Boundary terms in a cluster bound for the t–J model on the square lattice at n = 1/2

Spin-½ electrons move on an infinite two-dimensional lattice, and the operators c are projected so that no site is doubly occupied. The bond vectors, in the lattice basis, are (1,0), (0,1). Each site has four bonds.

  H = Σ_bonds [−t T_ij + J(S_i·S_j − (1/4) n_i n_j)],

with T_ij = Σ_σ (c†_iσ c_jσ + h.c.), n_i = n_i↑ + n_i↓ and S_i the spin at i. Here t = 1 and J = 0.3. There are n = 1/2 electrons per site, and e is the ground-state energy per site.

Take the cluster 00 01 02 10 11, with sites numbered 1 to 5 in that order. Sites are named by position, so 10 is the site at (1,0). Which equalities between the means of equivalent operators raise its lower bound on e most, once the weights of H's own terms are optimized?

Bounds are rounded outwards (lower ones down, upper ones up). Gaps and percentages come from the printed numbers.

Averaging a ground state over the lattice's symmetries keeps its energy and gives equivalent terms equal means. So if a cluster operator h has the same total coefficient, for each type of term, as one cell of H − μ Σ n_i, then e − 0.5μ = ⟨h⟩, which is at least the lowest level λ of h over all sectors of particle number and Sᶻ. Each bound has its own best μ, and a cluster's means refer to a mixture of the lowest states of h with the right density. The cluster has the bonds 12 14 23 25 45. Equal weights give
  h = −0.4(T_12 + T_14 + T_23 + T_25 + T_45) + 0.12(S_1·S_2 + S_1·S_4 + S_2·S_3 + S_2·S_5 + S_4·S_5) − 0.03(n_1 n_2 + n_1 n_4 + n_2 n_3 + n_2 n_5 + n_4 n_5) − μ[0.2(n_1 + n_2 + n_3 + n_4 + n_5)],
and e ≥ −1.3424 at μ ≈ −0.07. The largest sector has 30 states. Some of the means that should agree are (uncertified)
  T_12 0.596, T_14 0.690, T_23 0.608, T_25 0.596, T_45 0.690;
  S_1·S_2 −0.084, S_1·S_4 −0.097, S_2·S_3 −0.027, S_2·S_5 −0.084, S_4·S_5 −0.097;
  n_1 n_2 0.176, n_1 n_4 0.135, n_2 n_3 0.174, n_2 n_5 0.176, n_4 n_5 0.135;
  n_1 0.494, n_2 0.510, n_3 0.507, n_4 0.494, n_5 0.494.
The optimized weights, at μ = 0.03, round to
  h = −1.16(T_12 + T_25)/2 − 0.49(T_14 + T_45)/2 − 0.35 T_23 − 0.09(S_1·S_2 + S_2·S_5)/2 + 0.13(S_1·S_4 + S_4·S_5)/2 + 0.56 S_2·S_3 − 0.4(n_1 n_2 + n_2 n_5)/2 − 0.26(n_1 n_4 + n_4 n_5)/2 + 0.51 n_2 n_3 + 0.1(n_1 + n_5)/2 − 0.04 n_2 − 0.17 n_3 + 0.08 n_4.
With 0, 1, 2, … electrons the lowest levels are about 0.00, −0.95, −1.324, −1.324, −1.22, −0.67. The proved minimum gives e ≥ −1.3240 + 0.03 × 0.5 = −1.3090. A separate certificate, not shown, has less rounded coefficients, and its own minimum over all particle numbers gives −1.3088.

Upper bounds come from trial states. Uncorrelated sites, filled at random, have energy −0.0375. A Fermi sea with one fixed spin direction on each site (a net spin of 0.25 per site) gives e ≤ −0.8105. Separate strips holding 7/8 of the bonds, in matrix-product states of bond dimension 120, give e ≤ −0.8953. A gap is the distance from a lower bound to −0.8953, relative to the energy −0.0375 + 0.8953 = 0.8578 gained over the uncorrelated sites.

If operators F and G are equivalent in the lattice, a multiple of F − G may be added to h, and the best one forces ⟨F⟩ = ⟨G⟩. We write S_ij = ½ c†_i σ c_j + h.c. (σ being the Pauli matrices). For the five types of operator whose means disagree most, among simple ones on up to three orbitals, imposing just the most violated relation gives
  T_15 − T_24, with mean 0.232: e ≥ −1.2888;
  n_4 T_15 − n_1 T_24, with mean 0.188: e ≥ −1.2896;
  S_3·S_5 − S_1·S_5, with mean 0.118: e ≥ −1.2858;
  n_3 T_15 − n_1 T_35, with mean 0.111: e ≥ −1.2907;
  S_5·S_23 − S_5·S_14, with mean 0.110: e ≥ −1.2870.
Each step below makes such trials and keeps the best, reoptimizing all coefficients. An arrow is a translation, and ~ another symmetry.
step | F | G | their sites | ⟨F⟩, ⟨G⟩ before | both after | lower bound | its rise as a share of the starting gap
1 | S_3·S_5 | S_1·S_5 | 02 11 ~ 00 11 | −0.049, −0.167 | −0.108 | −1.2858 | 5.6%
2 | S_5·S_34 | S_2·S_34 | 11 02 10 ~ 01 02 10 | −0.060, −0.116 | −0.097 | −1.2805 | 1.3%
3 | S_5·S_24 | S_2·S_15 | 11 01 10 ~ 01 00 11 | −0.136, −0.168 | −0.154 | −1.2766 | 0.9%
4 | n_4 T_25 | n_1 T_25 | 10 01 11 ~ 00 01 11 | 0.310, 0.279 | 0.293 | −1.2732 | 0.8%
5 | S_3·S_25 | S_2·S_14 | 02 01 11 → 01 00 10 | −0.144, −0.181 | −0.166 | −1.2696 | 0.9%
6 | S_1·S_24 | S_5·S_24 | 00 01 10 ~ 11 01 10 | −0.129, −0.153 | −0.145 | −1.2670 | 0.6%
7 | n_4 T_12 | n_5 T_12 | 10 00 01 ~ 11 00 01 | 0.306, 0.272 | 0.287 | −1.2630 | 1.0%
8 | S_5·S_12 | S_4·S_12 | 11 00 01 ~ 10 00 01 | −0.152, −0.170 | −0.159 | −1.2619 | 0.3%
9 | T_15 | T_24 | 00 11 ~ 01 10 | 0.442, 0.407 | 0.420 | −1.2604 | 0.4%
10 | n_5 S_2·S_3 | n_3 S_2·S_5 | 11 01 02 ~ 02 01 11 | −0.004, −0.019 | −0.012 | −1.2575 | 0.7%
11 | S_4·S_15 | S_2·S_35 | 10 00 11 ~ 01 02 11 | −0.133, −0.156 | −0.153 | −1.2562 | 0.3%
12 | S_5·S_23 | S_1·S_45 | 11 01 02 ~ 00 10 11 | −0.152, −0.168 | −0.158 | −1.2546 | 0.4%

At step 10 the largest mismatch, 0.022 between n_3 T_15 and n_1 T_35, would have gained 0.0007, against 0.0029 for the one kept.

Optimizing the weights of H's terms imposes 16 relations and gives −1.3088. Whole families add to that:
family | more relations | lower bound | share of that gap closed
+ S_k·S_ij | 18 | −1.2629 | 11%
+ n_k T_ij | 18 | −1.2754 | 8.1%
+ n_k S_i·S_j | 18 | −1.2793 | 7.1%
+ S_i·S_j | 2 | −1.2857 | 5.6%
+ T_ij | 2 | −1.2871 | 5.2%
+ n_k n_i n_j | 5 | −1.3052 | 0.9%
+ n_i n_j | 2 | −1.3057 | 0.7%
+ the families on up to two orbitals together | 6 | −1.2804 | 6.9%
+ the families on up to three orbitals together | 65 | −1.2442 | 16%
The single families' largest mismatches at the optimized weights are S_5·S_23 −0.122 against S_1·S_45 −0.232; n_4 T_15 0.287 against n_1 T_24 0.099; n_1 S_3·S_5 0.000 against n_3 S_1·S_5 −0.065; S_3·S_5 −0.049 against S_1·S_5 −0.167; T_15 0.554 against T_24 0.322; n_1 n_2 n_4 0.039 against n_1 n_4 n_5 0.026; n_2 n_4 0.239 against n_1 n_5 0.223.
The last row took 0.4 s from a warm start, and the twelve chosen relations reach 84% of its gain over their starting point.

The gap 0.3489 of the best bound splits among the terms of H by the difference of their uncertified means:
term | coefficient per site | mean in the bound | in the best trial state | part of the gap
T_ij | −2 | 0.581 | 0.419 | 0.324
S_i·S_j | 0.6 | −0.092 | −0.046 | 0.028
n_i n_j | −0.15 | 0.185 | 0.204 | −0.003

Result: −1.2442 ≤ e ≤ −0.8953, a gap of 41%. The lower bound comes from adding the families on up to three orbitals together, by a separate certificate that is not shown. The best mean-field energy found, −0.8105, is too high by 0.0848 to 0.4337.